Three proposed lower bounds for 9 electrons (6 up, 3 down) in a 2D trap

In the 2D continuum and in oscillator units, 9 electrons (6 up, 3 down) have H = Σ (pᵢ² + rᵢ²)/2 + Σ 6/rᵢⱼ, with 36 pairs. E is the lowest energy.
Test these claims.
(a) Use 1/r ≥ 3/(2·3.9) − r²/(2·3.9³). Each electron's 8 partners reduce its spring constant by 48/3.9³, and the terms rᵢ·rⱼ average to zero, so E ≥ 19·√(1 − 48/3.9³) + 324/3.9.
(b) Use 1/r ≥ 3/(2·3.9) − r²/(2·3.9³). An antisymmetric state of 9 fermions needs 17 quanta, so E ≥ 1 + 25·√(1 − 54/3.9³) + 324/3.9.
(c) The ground state without repulsion, at 19, has a mean rᵢⱼ² of 9/2. By Jensen's inequality E ≥ 19 + 216/√(9/2).

Final and intermediate bounds are rounded outwards (lower ones down, upper ones up) unless marked otherwise, with their coefficients rounded in the safe direction. The gap comes from the printed bounds.

1. A determinant. Fill the unit oscillator's orbitals, labelled by right and left circular quanta: (0,0) (1,0) (0,1) (2,0) (1,1) (0,2) for spin up; (0,0) (1,0) (0,1) for spin down. The pair distribution follows from the form factors ⟨a|e^(ik·r)|b⟩, quoted without e^(−x/2), where x = k²/2. Each mode contributes the Laguerre polynomial Lₙ(y) on the diagonal, and the squared modulus (m!/n!)y^(n−m)[Lₘ^(n−m)(y)]² between m < n quanta, with y = x/2.
The diagonal form factors sum to 9 − 5x + x²/2, whose square is 81 − 90x + 34x² − 5x³ + x⁴/4.
Exchange removes the sum of all squared moduli, 6 + 4x² − x³ + x⁴/4 (spin up) and 3 + x² (spin down).
Halving the rest, Σ⟨e^(ik·rᵢⱼ)⟩ = (36 − 45x + 29x²/2 − 2x³)e^(−x). By Fourier transformation, xʲe^(−x) adds to ⟨rˢ⟩ the Gaussian's value times (−s/2)(1 − s/2)…(j − 1 − s/2).
In Σ⟨1/rᵢⱼ⟩ the powers of x count as 1, 1/2, 3/4, 15/8 times √(π/2), which gives (36 − 45/2 + 87/8 − 15/4)·√(π/2) ≤ 25.850.
No particle can lose a quantum, so the centre of mass is in its ground state, and the relative motion has the oscillator energy 10 + 8 = 18, half of it kinetic.

2. The upper bound. Stretching only the relative coordinates by t gives ⟨H⟩ ≤ 1 + 9/t² + 9t² + 155.1/t. At t = 2.1, E ≤ 116.6.

3. A bound that holds. 1/r is convex in r², so 1/r ≥ 3/(2d) − r²/(2d³) for any d > 0, which leaves a solvable oscillator. The sum of rᵢⱼ² is the particle number times the sum of squared distances from the centre of mass, so only the relative modes soften, to a frequency Ω. Here Ω² = 1 − 54/d³ and the constant is 324/d. Filling shells, the relative modes give at least 18Ω. At and near the optimized d:
d = 3.9: Ω = √(1 − 54/3.9³) ≥ 0.2994 and E ≥ 1 + 18·0.2994 + 324/3.9 ≥ 89.4
d = 4.9: Ω = √(1 − 54/4.9³) ≥ 0.7355 and E ≥ 1 + 18·0.7355 + 324/4.9 ≥ 80.3

4. The claims.
(a) comes to about 91.4, which the bounds here don't decide. The argument fails. Σ rᵢ·rⱼ over pairs can be as low as −Σ rᵢ²/2, which replaces 8 by 9 for the relative modes.
(b) comes to about 91.6, which the bounds here don't decide. The argument fails. The spatial function is antisymmetric only within the 6 up and the 3 down, which needs ten quanta.
(c) comes to 120.8 (rounded down), and is false: the trial state lies at least 4.2 below it. Jensen's inequality needs the mean rᵢⱼ² of the interacting state, which is free to expand.

Result: 89.4 ≤ E ≤ 116.6. The gap is 27.9% of the trial energy's rise above the free level, 116.6 − 19 = 97.6.